Two-electron density-matrix bounds for triplet Ge₂ at 4 Å, (8e, 8o)

The bond is stretched from 2.38 to 4 Å. H is the Coulomb Hamiltonian of 8 electrons in the 8 natural orbitals of a ³B₁g CASSCF/def2-SVP solution, with 28 inner orbitals (7 ag, 1 b₁g, 3 b₂g, 3 b₃g, 1 au, 7 b₁u, 3 b₂u, 3 b₃u) kept full. This finite model is defined by its integrals in double precision, and its lower bounds say nothing about the continuum.

Orbitals (D2h labels; main atomic weights):
1 (ag): σ; Ge 4s 100%
2 (b₁u): σ*; Ge 4s 99%
3 (ag): σ; Ge 4p 100%
4 (b₂u), 5 (b₃u): π; Ge 4p 100%
6 (b₁u): σ*; Ge 4p 99%
7 (b₂g), 8 (b₃g): π*; Ge 4p 100%

The determinant Φ with occupations |22211000⟩ and unpaired spins up lies at −4149.9837 hartree. E is H's lowest triplet eigenvalue, in millihartree (mEh) from there, and −E will be called the correlation energy. How closely does each positivity condition bound E, and what does it forbid?

Energy bounds are rounded outwards (lower ones down, upper ones up). The gaps and percentages that follow come from the printed numbers, and are rounded down where marked ≥.

⟨H⟩ is linear in the one- and two-electron density matrices (the moments), so its minimum under conditions that every state obeys is a lower bound, here certified in interval arithmetic. The minimizing moments are called the optimum. With annihilators a, occupations n = a†a and their total N, ⟨B†B⟩ ≥ 0 for any linear combination B of monomials aa (D), a†a† (Q) or a†a (G). For aaa (T1) or a†aa (T2), the three-electron terms cancel in ⟨B†B + BB†⟩ ≥ 0. With S_z = S = 1, the sum rules are ⟨X(N↑ − 5)⟩ = ⟨X(N↓ − 3)⟩ = ⟨XS₊⟩ = 0 for X = 1 or a†a. They fix 10 ↑↑, 15 ↑↓ and 3 ↓↓ electron pairs, and 3, 15 and 10 hole pairs. The 480 distinct moments fill blocks of these sizes.
operators | Ag | B₁g | B₂g | B₃g | Au | B₁u | B₂u | B₃u
D, Q, ΔS_z = 0 | 12 | 4 | 8 | 8 | 4 | 12 | 8 | 8
D, Q, ΔS_z = ±1 | 2 | 2 | 4 | 4 | 2 | 6 | 4 | 4
G, ΔS_z = 0 | 24 | 8 | 16 | 16 | 8 | 24 | 16 | 16
G, ΔS_z = ±1 | 12 | 4 | 8 | 8 | 4 | 12 | 8 | 8
T1, ΔS_z = ±1/2 | 32 | 24 | 28 | 28 | 24 | 32 | 28 | 28
T1, ΔS_z = ±3/2 | 6 | 8 | 7 | 7 | 8 | 6 | 7 | 7
T2, ΔS_z = ±1/2 | 112 | 72 | 92 | 92 | 72 | 112 | 92 | 92
T2, ΔS_z = ±3/2 | 32 | 24 | 28 | 28 | 24 | 32 | 28 | 28

H couples Φ by V = 83 mEh to a function with occupations |22200011⟩ that lies Δ = 37 above it, so those two alone reach about Δ/2 − √(V² + Δ²/4) = −67. Full CI (292 ³B₁g functions) gives a state Ψ with the leading weights |22211000⟩ 0.425, |22200011⟩ 0.176, |22110110⟩ 0.110, |22101101⟩ 0.110, |22011200⟩ 0.075, |22000211⟩ 0.073 and occupations 1.972, 1.968, 1.466, 0.642, 0.642, 0.534, 0.388, 0.388. With such a weight, Φ may lie well above the Hartree–Fock determinant, which would make relative gaps look smaller. Another triplet lies only about 1.3 mEh higher, so an optimum may resemble a mixture of states more than Ψ. Ψ proves E ≤ −149.37 and is numerically exact, so a lower bound's gap to that is its own slack. Among cheaper upper bounds, CISD (47 functions) gives −117, CISDT (140 functions) gives −125 and CISDTQ (248 functions) gives −147.39, with excitations counted by orbital occupations.

In the ladder, Pauli caps each spin orbital at one electron. An eigenvalue is the least value of a condition's mean square over B with coefficients of norm 1, and the last column has those below −10⁻⁵ of the next two conditions, at each optimum.
conditions | E ≥ | gap | gap over −E | seconds | eigenvalues
D | −4083 | 3933.63 | 2633% | 0.1 | Q −3.0, G −13
D+Pauli | −2701 | 2551.63 | 1708% | 0.2 | Q −1.0, G −5.2
DQ | −1416 | 1266.63 | 848% | 0.2 | G −2.2, T1 −0.37
DG | −204.6 | 55.23 | 37% | 0.3 | Q −0.081, T1 −0.099
DQG | −171.8 | 22.43 | 15% | 0.3 | T1 −0.048, T2 −0.069
DQG+T1 | −164.80 | 15.43 | 10% | 0.5 | T2 −0.038
DQG+T2 | −155.95 | 6.58 | 4.4% | 3.1 | T1 −0.0088
DQG+T1+T2 | −154.88 | 5.51 | 3.7% | 3.0 | –

D alone lets orbital 2 [σ*] hold 3.96 electrons, and Pauli closes 35% of the D gap.

The D+Pauli optimum violates Q, for example on orbitals 1 [σ] and 2 [σ*]. Take B₁ = a†₁↑a†₁↓ and B₂ = a†₂↑a†₂↓.
rounded mean of | Ψ | D+Pauli
B₁†B₁ = (1−n₁↑)(1−n₁↓) = 1 − n₁↑ − n₁↓ + n₁↑n₁↓ | 0.007 | 0.738
B₂†B₂ = (1−n₂↑)(1−n₂↓) = 1 − n₂↑ − n₂↓ + n₂↑n₂↓ | 0.009 | 0.720
B₁†B₂ = a₁↓a₁↑a†₂↑a†₂↓ = a†₂↑a†₂↓a₁↓a₁↑ | 0.007 | −1.723
In the last column the cross term's size exceeds the Cauchy–Schwarz limit √(0.738×0.720) = 0.729. For B = B₁ + B₂, ⟨B†B⟩ = 0.738 + 0.720 − 2×1.723 = −1.988, against 0.030 in Ψ. In all, Q closes 50% of the D+Pauli gap. Imposing this 2×2 block alone gives E ≥ −2496, or 16% of the gain from Q. All of Q on these 2 orbitals gives E ≥ −2282, or 33% of that gain.

The DQ optimum violates G, for example on orbitals 4 [π] and 8 [π*]. Take B₁ = a†₈↓a₄↓ and B₂ = a†₄↑a₈↑.
rounded mean of | Ψ | DQ
B₁†B₁ = n₄↓(1−n₈↓) = n₄↓ − n₄↓n₈↓ | 0.058 | −0.375
B₂†B₂ = (1−n₄↑)n₈↑ = n₈↑ − n₄↑n₈↑ | 0.310 | −0.375
B₁†B₂ = a†₄↓a₈↓a†₄↑a₈↑ = a†₄↑a†₄↓a₈↓a₈↑ | 0.000 | −1.125
The last column's −0.375 for B₁ is already impossible, and the cross term makes it worse. For B = B₁ + B₂, ⟨B†B⟩ = −0.375 − 0.375 − 2×1.125 = −3.000, against 0.368 in Ψ. In all, G closes 98% of the DQ gap. Imposing this 2×2 block alone gives E ≥ −1394, or 1.8% of the gain from G. All of G on these 2 orbitals gives E ≥ −1382, or 2.7% of that gain.

The DG optimum violates Q, for example on orbitals 2 [σ*] and 7 [π*]. For B = a†₂↓a†₇↑, B†B = (1−n₂↓)(1−n₇↑) = 1 − n₂↓ − n₇↑ + n₂↓n₇↑ has the mean 0.006 in Ψ, but −0.015 in that optimum. In all, Q closes 59% of the DG gap. Imposing this inequality alone gains next to nothing. All of Q on these 2 orbitals gains next to nothing.

The DQG optimum violates T1, for example on orbitals 1, 3 [σ] and 6 [σ*]. For B = a₆↓a₃↑a₁↑ (braces are anticommutators), {B†, B} = n₁↑n₃↑n₆↓ + (1−n₁↑)(1−n₃↑)(1−n₆↓) = 1 − n₁↑ − n₃↑ − n₆↓ + n₁↑n₃↑ + n₁↑n₆↓ + n₃↑n₆↓ has the mean 0.007 in Ψ, but −0.019 in that optimum. In all, T1 closes 31% of the DQG gap. Imposing this inequality alone gains next to nothing. All of T1 on these 3 orbitals gives E ≥ −171.5, or 4.3% of the gain from T1.

The DQG optimum violates T2, for example on orbitals 3 [σ], 5 [π], 6 [σ*] and 7 [π*]. Take B₁ = a†₇↓a₆↓a₆↑ and B₂ = a†₅↑a₆↑a₃↑.
rounded mean of | Ψ | DQG
{B₁†, B₁} = n₆↑n₆↓(1−n₇↓) + (1−n₆↑)(1−n₆↓)n₇↓ = n₇↓ + n₆↑n₆↓ − n₆↑n₇↓ − n₆↓n₇↓ | 0.157 | 0.183
{B₂†, B₂} = n₃↑(1−n₅↑)n₆↑ + (1−n₃↑)n₅↑(1−n₆↑) | 0.160 | 0.010
{B₁†, B₂} = −[n₆↑ + (1−n₆↑)]a†₅↑a†₆↓a₇↓a₃↑ = −a†₅↑a†₆↓a₇↓a₃↑ | 0.066 | 0.093
In the last column the cross term's size exceeds the Cauchy–Schwarz limit √(0.183×0.010) = 0.043. For B = B₁ − 2B₂, ⟨B†B + BB†⟩ = 0.183 + 4×0.010 − 4×0.093 = −0.149, against 0.533 in Ψ. In all, T2 closes 71% of the DQG gap. Imposing this 2×2 block alone gains next to nothing. All of T2 on these 4 orbitals gives E ≥ −171.3, or 3.2% of the gain from T2.

The DQG+T1 optimum violates T2, for example on orbitals 1 [σ] and 2 [σ*]. For B = a†₁↓a₂↑a₁↑, {B†, B} = n₁↑(1−n₁↓)n₂↑ + (1−n₁↑)n₁↓(1−n₂↑) = n₁↓ − n₁↑n₁↓ + n₁↑n₂↑ − n₁↓n₂↑ has the rounded mean 0.000 in Ψ, but −0.004 in that optimum. In all, T2 closes 64% of the DQG+T1 gap. Imposing this inequality alone gives E ≥ −164.75, or 0.5% of the gain from T2. All of T2 on these 2 orbitals gives E ≥ −164.74, or 0.6% of that gain.

The optima's moments, here and above, are uncertified. In this selection, n with no arrow counts both spins, and S is an orbital's spin.
rounded mean of | Ψ | DQG+T1+T2 | DQG+T1 | DQG | DQ
n₁ | 1.972 | 1.967 | 1.950 | 1.929 | 1.000
n₂ | 1.968 | 1.961 | 1.942 | 1.924 | 1.000
n₃ | 1.466 | 1.078 | 1.092 | 1.135 | 1.000
n₄, n₅ | 0.642 | 0.857 | 0.869 | 0.877 | 1.000
n₆ | 0.534 | 0.354 | 0.328 | 0.327 | 1.000
n₇, n₈ | 0.388 | 0.463 | 0.475 | 0.465 | 1.000
a†₆↑a†₆↓a₃↓a₃↑ | −0.300 | −0.148 | −0.149 | −0.164 | −0.941
a†₇↑a†₇↓a₂↓a₂↑ | −0.040 | −0.039 | −0.054 | −0.060 | −1.006
a†₇↑a†₇↓a₁↓a₁↑ | −0.034 | −0.028 | −0.031 | −0.046 | 1.052
S₄·S₅ | 0.126 | 0.058 | 0.067 | 0.072 | 0.063
S₄·S₇ | −0.077 | −0.020 | −0.047 | −0.046 | 0.063

So −154.88 ≤ E ≤ −149.37. CISD provably holds at least 117/171.8 ≥ 68.1% of the correlation energy by DQG, and 117/154.88 ≥ 75.5% by DQG+T1+T2.